The mixture A₂B in a two-dimensional trap, with Gaussian forces

Two bosons A of mass 1 and one particle B of mass 1 move in ℝ², each with p²/2m + ½mx² (ħ = ω = 1). A pair at distance r has V = 0 for AA and V = exp(−r²) for AB. E is the ground-state energy.

Bounds, including those on the pairs' levels, are rounded outwards (lower ones down, upper ones up). The gap and percentages come from the printed numbers.

The total mass is 2 + 1 = 3. Post's identity makes H − 1 a sum of pair terms ½wp² + ½kr² + V, with k = mm′/3 and w = (m + m′)²/(3mm′). Bazley's projection certifies their levels.
pair | number | k | w | √(wk) | first order | level ≥
AA | 1 | 1/3 | 4/3 | 0.66667 | 0.6667 + 0 | 0.6666
AB | 2 | 1/3 | 4/3 | 0.6667 | 0.6667 + 0.3333 | 0.9521
So E ≥ 1 + 0.6666 + 2 × 0.9521 = 3.5708.

The internal kinetic energy of A₂ can be reshared, since any normalized mix of pᵢ − P/N, pⱼ − P′/N′ and two species' relative momentum is conjugate to r, with P and P′ their total momenta. A share s from N bosons of total mass M gives like pairs w = 4s/M, and n unlike pairs √w = Σ√(s(N − 1)²/Mn) + √((M + M′)²/3MM′n). A gives 0.77 (was 2/3) to AA and 0.23 (was 1/3) to AB (0.16 s to optimize).
pair | w, rounded down | √(wk) | first order | level ≥
AA | 0.77 × 2 ≥ 1.5400 | 0.71647 | 0.7165 + 0 | 0.7164
AB | [√(0.23 × 1/4) + √(3/4)]² ≥ 1.2228 | 0.6384 | 0.6384 + 0.3430 | 0.9304
Now E ≥ 1 + 0.7164 + 2 × 0.9304 = 3.5772.

From above take exp(−½Σar²), with a = 0.34 for AA and 0.24 for AB. A pair has ⟨r²⟩ = R and ⟨exp(−r²)⟩ = (1 + R)^(−1), where R is its resistance in a network of conductances a. Modes within A have stiffness 2 × 0.34 + 1 × 0.24 = 0.92. Energies are rounded up.
pair | R | (1/2)a(1/m + 1/m′) | (1/2)kR | ⟨V⟩ | all such pairs
AA | 2/0.92 ≈ 2.1739 | 0.34000 | 0.36232 | 0 | 0.70232
AB | (1/2)/0.92 + 1/0.4800 ≈ 2.62681 | 0.24000 | 0.43781 | 0.27573 | 1.90708
With the centre of mass, E ≤ 3.6094.

So 3.5772 ≤ E ≤ 3.6094. The gap 0.0322 is 5.8% of the trial state's Σ|⟨V⟩| = 0.551, and resharing closed 17% of Post's. Gaussians of the unrounded widths overshoot the reshared levels by totals of 0.0001 for AA and 0.0318 for AB, leaving 0.0003 for the trial state's extra kinetic energy and rounding.

Changing only AB gives:
V for AB | A's share to AB | Post | reshared | upper
−exp(−r²) | 0.49 | 2.236 | 2.253 | 2.269
0.5 exp(−r²) | 0.27 | 3.308 | 3.311 | 3.319
2 exp(−r²) | 0.21 | 3.972 | 3.981 | 4.123